Anisotropic Rabi model: bounds on ⟨a†a⟩

A doublet (σz = ±1, σ₊ = σ₋† = |↑⟩⟨↓|) couples to an untruncated oscillator a. In units of a's quantum,
H = a†a + σz + 0.8(aσ₊ + a†σ₋) + (a†σ₊ + aσ₋).
Enclose ⟨a†a⟩ in the lowest of the states that H connects to |0,↑⟩ (no quanta).

Bounds are rounded outwards (lower ones down, upper ones up), and pivots are rounded down. Widths come from the printed numbers.

aσ₋ annihilates |0,↑⟩, and a†σ₋ and a†σ₊ alternately generate |0,↑⟩, |1,↓⟩, |2,↑⟩, |3,↓⟩, |4,↑⟩, …. In this chain d(n) = ⟨n|H|n⟩ and β(n) = ⟨n−1|H|n⟩², counting sites from 0.
|2j,↑⟩: d(2j) = 2j + 1, β(2j) = 2j.
|2j+1,↓⟩: d(2j+1) = (2j+1) − 1 = 2j, β(2j+1) = 0.64(2j+1).
Thus d = 1, 0, 3, 2, 5, 4, 7, 6, … and β = 0, 0.64, 2, 1.92, 4, 3.2, 6, 4.48, ….

The lowest state is a trial state for H + εa†a, whose lowest level therefore obeys E(ε) ≤ E(0) + ε⟨a†a⟩. So E(0) is needed from above, and E(±ε) from below. The state ψ = (81, −200, 91, −57, 22, −9, 3) has Σψ² = 58665 and Σdψ² = 6561 + 24843 + 6498 + 2420 + 324 + 63 = 40709, and the links subtract 2(16200√0.64 + 18200√2 + 5187√1.92 + 1254√4 + 198√3.2 + 27√6) ≥ 97628.6, so ⟨H⟩ ≤ (40709 − 97628.6)/58665 ≤ −0.9702. Its own value of a†a, (40000 + 16562 + 9747 + 1936 + 405 + 54)/58665 ≈ 1.17, is no bound.

For ε = 0.05, d(2j) = 2.1j + 1 and d(2j+1) = 2.1j + 0.05. For any weight q > 0, a link can lower the energy by at most qψ(n)² + (β/q)ψ(n−1)², by a completed square. So H ≥ diag R, with R(n) = d(n) − q(n) − β(n+1)/q(n+1) and q(0) = 0. The weights q(2j) = 0.625(2j) and q(2j+1) = 0.625(2j+1) give
R(2j) = 2.1j + 1 − 0.625(2j) − 1.024 = 0.85j − 0.024,
R(2j+1) = 2.1j + 0.05 − 0.625(2j+1) − 1.6 = 0.85j − 2.175.
Beyond site 6, R(n) ≥ R(7) = 0.375 ≥ x = −0.9128, so there the pivots of H − x, eliminated inwards by p(n) = d(n) − x − β(n+1)/p(n+1), are at least q(n). From q(7) = 4.375, rounding down:
p(6): 8.2128 − 4.48/4.375 → 7.1888
p(5): 5.1628 − 6/7.1888 → 4.3281
p(4): 6.1128 − 3.2/4.3281 → 5.3734
p(3): 3.0628 − 4/5.3734 → 2.3183
p(2): 4.0128 − 1.92/2.3183 → 3.1846
p(1): 0.9628 − 2/3.1846 → 0.3347
p(0): 1.9128 − 0.64/0.3347 → 0.0006
All are positive, so E(0.05) ≥ −0.9128.

For ε = −0.05, d(2j) = 1.9j + 1 and d(2j+1) = 1.9j − 0.05. The same q gives R(2j) = 0.65j − 0.024 and R(2j+1) = 0.65j − 2.275. Beyond site 6, R(n) ≥ R(7) = −0.325 ≥ x = −1.0303, and from q(7) = 4.375:
p(6): 7.7303 − 4.48/4.375 → 6.7063
p(5): 4.7803 − 6/6.7063 → 3.8856
p(4): 5.8303 − 3.2/3.8856 → 5.0067
p(3): 2.8803 − 4/5.0067 → 2.0813
p(2): 3.9303 − 1.92/2.0813 → 3.0077
p(1): 0.9803 − 2/3.0077 → 0.3153
p(0): 2.0303 − 0.64/0.3153 → 0.0004
So E(−0.05) ≥ −1.0303.

Hence ⟨a†a⟩ ≥ (−0.9128 + 0.9702)/0.05 = 1.148 and ⟨a†a⟩ ≤ (−0.9702 + 1.0303)/0.05 = 1.202. With more digits in the energies, and ⟨a†a⟩ ≈ 1.17 as the scale:
last site kept | ε | lower | upper | width/⟨a†a⟩
3 | ±0.1 | 0.22 | 2.87 | 2.3
3 | ±0.01 | −9.6 | 12.3 | 19
3 | ±0.001 | −108 | 111 | 187
6 | ±0.1 | 1.136 | 1.221 | 0.073
6 | ±0.01 | 1.153 | 1.196 | 0.037
6 | ±0.001 | 1.00 | 1.35 | 0.30
12 | ±0.1 | 1.138 | 1.218 | 0.068
12 | ±0.01 | 1.1702 | 1.1782 | 0.0068
12 | ±0.001 | 1.17374 | 1.17453 | 6.8e-4

The curvature −E″(0) ≈ 0.79 adds about 0.79|ε| to the width at small ε, while errors in the energies are divided by |ε|. From the row with last site 12 and ε = ±0.001, 1.17374 ≤ ⟨a†a⟩ ≤ 1.17453.